A moment hierarchy for spins 2 on a pentagonal icositetrahedron

All 38 sites have spin s = 2. H = Σ J Sᵢ·Sⱼ over 60 bonds:
J = 1 on the path 1–2–…–38, 1–23, 1–38, 2–33, 3–22, 4–32, 5–12, 6–22, 7–11, 8–21, 9–19, 10–17, 11–15, 13–32, 14–30, 16–29, 18–28, 19–26, 20–24, 25–38, 27–37, 29–36, 31–35, 34–38
It has 3.6×10²⁶ states and 24 site symmetries. Enclose its ground-state energy E₀.

Bounds are rounded outwards (lower ones down, upper ones up). Gaps and percentages come from the printed bounds.

Luttinger–Tisza. As a matrix, J + diag(μ) ⪰ 0 for μ = 2.34 on {1,3,4,6,7,9,10,12,13,15,16,18,20,21,23,25,26,28,30,31,33,34,36,37}, 2.24 on {2,5,8,14,17,24,27,35} and 2.54 on {11,19,22,29,32,38}. Then H + ½Σ μSᵢ² is a sum of squares, and E₀ ≥ −½Σ μ s(s+1) = −½(24×2.34×6 + 8×2.24×6 + 6×2.54×6) ≥ −267.96. With s² instead, unentangled states have ⟨H⟩ ≥ −178.64.

Or split H into solvable pieces and their symmetry images, and add up the minima. S(A) sums the spins on the sites A:
  0.5 S₁₁·S(7,10,12,15) ≥ −0.5×2×(8 + 1) = −9 [6 images]
  0.5 S₁·S(2,23,38) ≥ −0.5×2×(6 + 1) = −7 [24 images]
  0.5 S₂·S(1,3,33) ≥ −0.5×2×(6 + 1) = −7 [8 images]
Pairs in several pieces get their full J: 2×0.5 = 1 on 1–2, 1–23, 1–38 (and pairs equivalent by symmetry). So E₀ ≥ −6×9 − 24×7 − 8×7 = −278.

Matrix-product states of spin 0 keeping 10, 30, 100 and 300 multiplets (340 s) certify E₀ ≤ −189.65, −197.85, −202.92 and −206.13. From below, minimize ⟨H⟩ over moments that obey ⟨O†O⟩ ≥ 0 for O in a growing span of operators, and two commutator conditions that any ground state meets. Quadratics are Sᵢ·Sⱼ, Sᵢ×Sⱼ and the symmetric traceless tensors SᵢᵃSⱼᵇ (also with i = j). Gaps are relative to the best trial energy, −206.13:
  the identity and the 38 spins, which is Luttinger–Tisza with the best μ (37 moments, <0.1 s): E₀ ≥ −267.90, gap 30%
  + quadratics on the 60 bonds (407 moments, 0.4 s): E₀ ≥ −219.65, gap 6.6%
  + quadratics on 192 pairs within distance 2 (2415 moments, 17 s): E₀ ≥ −218.77, gap 6.1%
  + ⟨[H, Sᵢ·Sⱼ×Sₖ]⟩ = 0 on connected sites (2415 moments, 13 s): no gain at this precision
  + ⟨[O†, [H, O]]⟩ ≥ 0 on bonds (2415 moments, 15 s): no gain at this precision
So −5.758 ≤ E₀/38 ≤ −5.424. Entanglement gains at least −178.64 + 206.13 = 27.49, and the enclosure's width, 12.64, is 46% of that.

The quadratics gain 49.13 in reaching −218.77. That bound falls to −224.41 (11% of the gain lost) without Sᵢ·Sⱼ, falls to −262.05 (88% of the gain lost) without Sᵢ×Sⱼ and barely changes without the tensors.

Uncertified mean ⟨Sᵢ·Sⱼ⟩ in the last relaxation (trial state in brackets), for 228 of the 703 pairs:
  distance 1: −3.77 (−3.57) on 24 pairs like 1–2, −4.17 (−4.25) on 12 pairs like 1–23, −3.26 (−2.89) on 24 pairs like 1–38
  distance 2: 1.49 (1.45) on 24 pairs like 1–3, 1.33 (1.43) on 24 pairs like 1–22, 2.10 (2.52) on 24 pairs like 1–24, 0.05 (−0.61) on 24 pairs like 1–25
  distance 3: −1.54 (−1.77) on 24 pairs like 1–4
  distance 4: 2.22 (2.36) on 24 pairs like 1–5
  distance 5: 0.75 (1.21) on 24 pairs like 1–9
The pieces' gap of 35% arises as the trial state's unrounded correlations give 0.5 S₁₁·S(7,10,12,15) ≈ −5.8 against −9, 0.5 S₁·S(2,23,38) ≈ −5.4 against −7 and 0.5 S₂·S(1,3,33) ≈ −5.4 against −7.

With ⟨H⟩ at most the trial energy, quadratics and commutators certify that in any ground state ⟨Sᵢ·Sⱼ⟩, averaged over the 24 pairs like 1–38, is in [−4.15, −2.04], out of [−6, 4]. Likewise S(S+1) ≤ 208.6, so the total spin is at most 13.